Lower bounds from smaller clusters, for charges (−2, +3, +2, −2) of masses (2, 1.5, 1, 1) in a plane

Four point charges move in a continuous plane, with H = Σ pᵢ²/2mᵢ + Σᵢ<ⱼ qᵢqⱼ/rᵢⱼ and ħ = 1. Particles 1 to 4 have charges −2, +3, +2, −2 and masses 2, 1.5, 1, 1. E is the bottom of the spectrum, at zero total momentum. Labels such as 12 name groups of particles. Bound E by splitting H.

Bounds are rounded outwards (lower ones down, upper ones up), with each ν in the sums over pairs rounded down. Gaps, and percentages of them, come from the printed numbers.

If H is split into pieces, E is at least the sum of their ground energies. An attraction −g/r with kinetic energy νk²/2, where the momentum k is conjugate to the separation, has the ground energy −2g²/ν. An isolated pair has ν = 1/mᵢ + 1/mⱼ:
attracting pairs | g | ν | energy alone
12 | 6 | 7/6 | −432/7
13 | 4 | 1.5 | −64/3
24 | 6 | 5/3 | −43.2
34 | 4 | 2 | −16

Drop the repulsions (14, 23) and divide each particle's kinetic energy equally among its attractions. Rounded down, the pairs get ν₁₂ = 7/12; ν₁₃ = 0.75; ν₂₄ = 5/6; ν₃₄ = 1, so E ≥ −2[36/(7/12) + 16/0.75 + 36/(5/6) + 16/1] ≥ −284.50. Better, particle 1 gives 0.85 to 12 and 0.15 to 13; 2 gives 0.79 to 12 and 0.21 to 24; 3 gives 0.56 to 13 and 0.44 to 34; 4 gives 0.81 to 24 and 0.19 to 34. Then ν₁₂ = 0.9516; ν₁₃ = 0.635; ν₂₄ = 0.95; ν₃₄ = 0.63, and E ≥ −2[36/0.9516 + 16/0.635 + 36/0.95 + 16/0.63] ≥ −252.64.

At zero total momentum p₁ can be eliminated, and any combination Σcₙpₙ with cⱼ − cᵢ = 1 (and c₁ = 0) is conjugate to the separation of i and j. A semidefinite program picks
k₁₂ = p₂ + 0.396p₃ + 0.607p₄, ν₁₂ = 1.041
k₁₃ = 0.198p₂ + p₃ + 0.344p₄, ν₁₃ = 0.981
k₂₄ = −0.242p₂ + 0.181p₃ + 0.758p₄, ν₂₄ = 1.325
k₃₄ = 0.086p₂ − 0.534p₃ + 0.466p₄, ν₃₄ = 1.088
To three decimals, Σνk² is 1.165p₂² + 1.498p₃² + 1.497p₄² + 0.997p₂·p₃ + 0.999p₂·p₄ + 0.997p₃·p₄, and twice the kinetic energy is 1.167p₂² + 1.5p₃² + 1.5p₄² + p₂·p₃ + p₂·p₄ + p₃·p₄. Unrounded, the latter minus the former is positive semidefinite. So E ≥ −2[36/1.041 + 16/0.981 + 36/1.325 + 16/1.088] ≥ −185.54.

A triple can also keep part of a repulsion. Each takes a positive part of the kinetic form, which fixes its three ν (rounded here, with their shares of the isolated values; the rest of each is spent in triples that lack that pair). Its energy is at least inf (hφ)/φ for its Hamiltonian h and any φ > 0 (Barta). Here log φ is a polynomial of 255 terms in compactified distances, and Bernstein expansions verify the infimum. With optimized shares:
123: potential −2.58/r₁₂ − 4/r₁₃ + 3.72/r₂₃, with ν₁₂ = 0.4955 (42%), ν₁₃ = 1.1153 (74%), ν₂₃ = 0.5020 (30%). Its pair 13 alone would have −28.69, and the triple is above −30.207.
124: potential −3.42/r₁₂ − 4.32/r₂₄ + 4/r₁₄, with ν₁₂ = 0.6644 (57%), ν₂₄ = 1.0685 (64%), ν₁₄ = 0.4040 (27%). Its pair 12 alone would have −35.21, and the triple is above −40.663.
234: potential −1.68/r₂₄ − 4/r₃₄ + 2.28/r₂₃, with ν₂₄ = 0.5555 (33%), ν₃₄ = 1.6072 (80%), ν₂₃ = 0.3973 (24%). Its pair 34 alone would have −19.91, and the triple is above −20.327.
No attraction goes to 134. So E ≥ −30.207 − 40.663 − 20.327 ≥ −91.20.

From above, 200 correlated Gaussians give E ≤ −82.40, in ball arithmetic. Relative to that energy:
pieces | E ≥ | gap | seconds
pairs, equal shares | −284.50 | 245% | –
pairs, tuned shares | −252.64 | 207% | –
pairs, mixed momenta | −185.54 | 125% | 0.03
triples | −91.20 | 11% | 200
Thus −91.20 ≤ E ≤ −82.40, from the row for triples. Triples close 91% of the gap that pairs leave.

The rest is uncertified. The triples' own trial energies add up to −89.75, so up to about 16% of their gap comes from bounding them, and the rest from the splitting. With the repulsions dropped, the best triples would give about −179. In the Gaussian state the repulsion is 25.8 (14) and 26.9 (23), or 51% of the pairs' gap of 103.14. Each triple's mean in that state exceeds its bound. The last column is the loss, relative to |E|, of the best splitting without that triple and its copies.
triple | mean | excess, over all copies | loss without it
123 | −27.156 | 3.051 | 18%
124 | −37.481 | 3.182 | 32%
234 | −17.772 | 2.555 | 12%

The relaxations' optimal ⟨1/r⟩, beside the Gaussian state's:
pairs | coupling | pairs' optimum | triples' optimum | Gaussians
12 | −6 | 23.1 | 17 | 18.4
13 | −4 | 16.3 | 8.2 | 5.76
14 | +4 | dropped | 5.6 | 6.44
23 | +6 | dropped | 4.5 | 4.48
24 | −6 | 18.1 | 10 | 9.39
34 | −4 | 14.7 | 8.2 | 6.87